Three proposed lower bounds for masses 9, 1 and ∞ and charges −1, −3/2 and 12

In the 3D continuum (ħ = 1), three particles with masses 9, 1 and ∞ and charges −1, −3/2 and 12 have
H = p₁²/18 + p₂²/2 + 3/(2r₁₂) − 12/r₁₃ − 18/r₂₃.
E is the bottom of the spectrum, with particle 3 fixed.
Test these claims.
(a) 1/r₁₂ ≥ 1/(r₁₃ + r₂₃) ≥ (1/r₁₃ + 1/r₂₃)/4 lowers both attractions by 3/8, so E ≥ −9·(93/8)²/2 − (141/8)²/2.
(b) In exp(−108r₁₃ − 18r₂₃), H has a mean of −784.023 and a variance of 594.8. The continuum starts at −648, so by Temple's inequality E ≥ −784.023 − 594.8/(784.023 − 648).
(c) The exact ground state has ⟨1/r₁₂⟩ ≥ 1/(⟨r₁₃⟩ + ⟨r₂₃⟩), and 1s orbitals have ⟨r⟩ = 1/72 and 1/12, so E ≥ −810 + (3/2)/(1/72 + 1/12).

Final and intermediate bounds are rounded outwards (lower ones down, upper ones up) unless marked otherwise, with their coefficients rounded in the safe direction and a claim's variance up. The gap comes from the printed bounds.

1. A trial state. Any state's mean energy bounds E from above. Put r₁₂ = x + y, r₁₃ = x + z, r₂₃ = y + z, with volume r₁₂r₁₃r₂₃ dx dy dz. For the weight exp(−αx − βy − γz), let Π = αβγ. In units of 1/Π³, the overlap (the integral of 1) is 2(α + β + γ)(αβ + αγ + βγ) − 4Π, and the integral of 1/r₁₂ is 2α²β² + (α + β + γ)Π. By parts, ψ = e^(−F) has ⟨p²⟩ = ⟨∇²F⟩/2. Take ψ = exp(−13r₁₃/2 − r₂₃).
ψ² has (α, β, γ) = (13, 2, 15), Π = 390 and overlap 2·30·251 − 4·390 = 13500. 1/r₁₂ gives 2·26² + 11700 = 13052, 1/r₁₃ gives 2·195² + 11700 = 87750 and 1/r₂₃ gives 2·30² + 11700 = 13500.
Then p₁² gives (13/2)·87750 = 570375 and p₂² gives 13500. The kinetic energy is (1/18)·570375 + (1/2)·13500 = 76875/2 and the net attraction is −(3/2)·13052 + 12·87750 + 18·13500 = 1276422.
Multiplying the exponents by λ gives ⟨H⟩ ≤ 2.84723λ² − 94.5497λ. At λ ≈ 16.60, E ≤ −94.5497²/(4·2.84723) ≤ −784.94.

2. A bound that holds. Without 3/(2r₁₂) the ground state is exp(−108r₁₃ − 18r₂₃), at −648 − 162 = −810, and the next level is 243/2 higher. The bare ground state has ⟨r₁₂⟩ = 3/216 + 3/36 − (3·108² + 7·108·18 + 3·18²)/(2·126³) ≤ 0.08484, so by Cauchy–Schwarz 3/(2r₁₂) is at least (3/2)/0.08484 times its projector. That lifts this one state and leaves the next level where it is.
E ≥ −810 + min((3/2)/0.08484, 243/2) ≥ −792.32.

3. The claims.
(a) comes to −763.46 (rounded down), and is false: the trial state lies at least 21.48 below it. The second inequality is reversed: at the radii 1/108 and 1/9 its sides are 8.31 and 29.3.
(b) comes to about −788.40, which the bounds here don't decide. The argument fails. Temple needs a lower bound on the second level, and the tail −33/(2r) puts infinitely many levels below −648. Dropping the repulsion proves only that the second level is at least −1377/2.
(c) comes to −794.57 (rounded up). That's true, as E ≥ −792.32, but the argument fails. Those radii belong to the bare orbitals, and nothing here bounds the exact state's.

Result: −792.32 ≤ E ≤ −784.94. The gap is 0.94% of the trial state's total binding, 784.94.